Sums of squares for the gap of a qutrit chain with a matrix-product ground state

On an infinite chain with the states |0⟩, |1⟩, |2⟩, Ω has amplitudes ⋯A(s₁)A(s₂)⋯, where
A(0) = [[1,1], [1,−1]]
A(1) = [[1,−1], [1,1]]
A(2) = [[1,2], [−1,−1]]
In H = Σhᵢ, each h projects 2 adjacent sites on the kernel of their density matrix in Ω. Bound the bulk gap Δ.

All bounds are rounded outwards (lower ones down, upper ones up). The percentage width comes from the printed bounds, as does the percentage after “at least”, which is rounded down.

The entries of A(s₁)A(s₂) give the 2-site states that occur in Ω:
(1,1): 2|00⟩ + 2|01⟩ + 2|12⟩ + 3|20⟩ + 3|21⟩ − |22⟩
(1,2): |02⟩ + 2|10⟩ − 2|11⟩ + 3|12⟩ − |20⟩ + |21⟩
(2,1): 2|02⟩ + 2|10⟩ + 2|11⟩ − 2|20⟩ − 2|21⟩
(2,2): 2|00⟩ − 2|01⟩ + 3|02⟩ + |12⟩ − |22⟩
They span 4 of 9 dimensions. Products of length 2 span all 2×2 matrices and 3 sites have exactly 4 zero-energy states. So on any longer stretch those differ only by their end indices, and Ω is the infinite chain's only one. The range of h is the orthogonal complement, spanned by these vectors:
|00⟩ − |02⟩ − |20⟩ − |22⟩
|01⟩ + |02⟩ − |11⟩ − |12⟩
|00⟩ + 2|22⟩
|10⟩ − |11⟩ + 2|20⟩ − 2|21⟩
|01⟩ − 2|10⟩ + 2|12⟩ − 2|21⟩

The transfer map E(X) = ΣA(s)XA(s)ᵀ is [[3,2,2,6], [1,−1,−2,−4], [1,−2,−1,−4], [3,1,1,3]] on X₁₁,X₁₂,X₂₁,X₂₂. From (x − 1)(x³ − 3x² − 23x − 3) = 0 its top eigenvalue is λ = 6.570, with left eigenvector L = [[1,0.3116], [0.3116,0.9823]] and right R = [[1,−0.1999], [−0.1999,0.7283]]. The next in modulus is −3.437, so the correlation length is 1.54.

One site has density matrix [[0.343,0.155,0.0929], [0.155,0.345,−0.140], [0.0929,−0.140,0.312]]. A single mode Σₓe^(ikx)(Oₓ − ⟨O⟩)Ω is orthogonal to Ω, so Δ is at most its energy f/S, where f and S are the Fourier sums over all x of ⟨O₀†HOₓ⟩ and of the connected Cₓ = ⟨O₀†Oₓ⟩. Cₓ and S come from unrounded values:
O | ⟨O⟩ | C₀, C₁, C₂ | f | k | S | Δ ≤
|0⟩⟨0| | 0.343 | 0.225, −0.0252, 0.0174 | 0.239 − 0.00229 cos k | π | 0.349 | 0.692
|0⟩⟨1| | 0.155 | 0.321, −0.0192, 0.0148 | 0.2705 + 0.01219 cos k | π | 0.4217 | 0.613
|0⟩⟨2| | 0.0929 | 0.303, −0.0553, 0.0392 | 0.3787 − 0.03715 cos k | π | 0.5792 | 0.718
|1⟩⟨0| | 0.155 | 0.319, −0.0192, 0.0148 | 0.214 + 0.0337 cos k | π | 0.420 | 0.430
|1⟩⟨1| | 0.345 | 0.226, −0.0119, 0.00357 | 0.1996 − 0.04108 cos k | 0 | 0.2068 | 0.767
|1⟩⟨2| | −0.140 | 0.292, 0.0610, 0.00604 | 0.1922 + 0.03790 cos k | 0 | 0.4287 | 0.537
|2⟩⟨0| | 0.0929 | 0.335, −0.0553, 0.0392 | 0.498 − 0.0135 cos k | π | 0.611 | 0.838
|2⟩⟨1| | −0.140 | 0.325, 0.0610, 0.00604 | 0.470 + 0.0937 cos k | 0 | 0.461 | 1.23
|2⟩⟨2| | 0.312 | 0.215, −0.0742, 0.0426 | 0.227 − 0.0321 cos k | π | 0.542 | 0.479
Optimizing a plane wave of one tensor B that replaces the A's on 1, 2, 3, 4, 5 sites (8, 24, 72, 216, 648 parameters, 3 s) gives Δ ≤ 0.0441, 0.0413, 0.0405, 0.0403, 0.0401 at k = π.

Lower bounds. Let εₘ be the least nonzero level of m consecutive terms with open ends. Terms more than 1 apart commute, so their products are ≥ 0, and ‖h‖ ≤ 1. Squaring the block and adding its translates, as Knabe did, then gives Δ ≥ (mεₘ − 1)/(m − 1), which no length below makes positive. More flexibly, a semidefinite program makes Σᵢⱼhᵢhⱼ/(m − |i − j|) − γΣhᵢ/m + Y⊗1 − 1⊗Y ≥ 0 on the block, where Y acts on the excited states of m − 1 terms, within each class of strings that they connect. Over all translates Y cancels and only distant products are missing, so H² ≥ γH and Δ ≥ γ.
m | largest matrix | εₘ ≥ | unknowns in Y | γ | seconds
2 | 27 | 0.0833 | 15 | fails (≈ −0.28) | 0.02
3 | 81 | 0.0724 | 276 | 0.0246 | 0.2
4 | 243 | 0.0596 | 3003 | 0.0364 | 11

What mattered at m = 3. Each version of that inequality is limited by a worst block state (uncertified), whose products at distance 0, 1, … add up to about the best γ, in units of its energy. With Y = 0 it has 11, 51, 38% of its energy on successive terms, whereas Y forces equal shares.
version | products by distance | γ
Y = 0 | 1.000, −1.392, 0.016 | none
no products beyond distance 1 | 1.000, −1.178 | none
full | 1.0000, −1.0603, 0.0849 | 0.0246

So 0.0364 ≤ Δ ≤ 0.0401, a width of 9.2% of the upper bound. The level ε₄ exceeds Δ by at least 48%. A ring of 9 sites has gap 0.0516 (uncertified), but these bounds are for the infinite chain.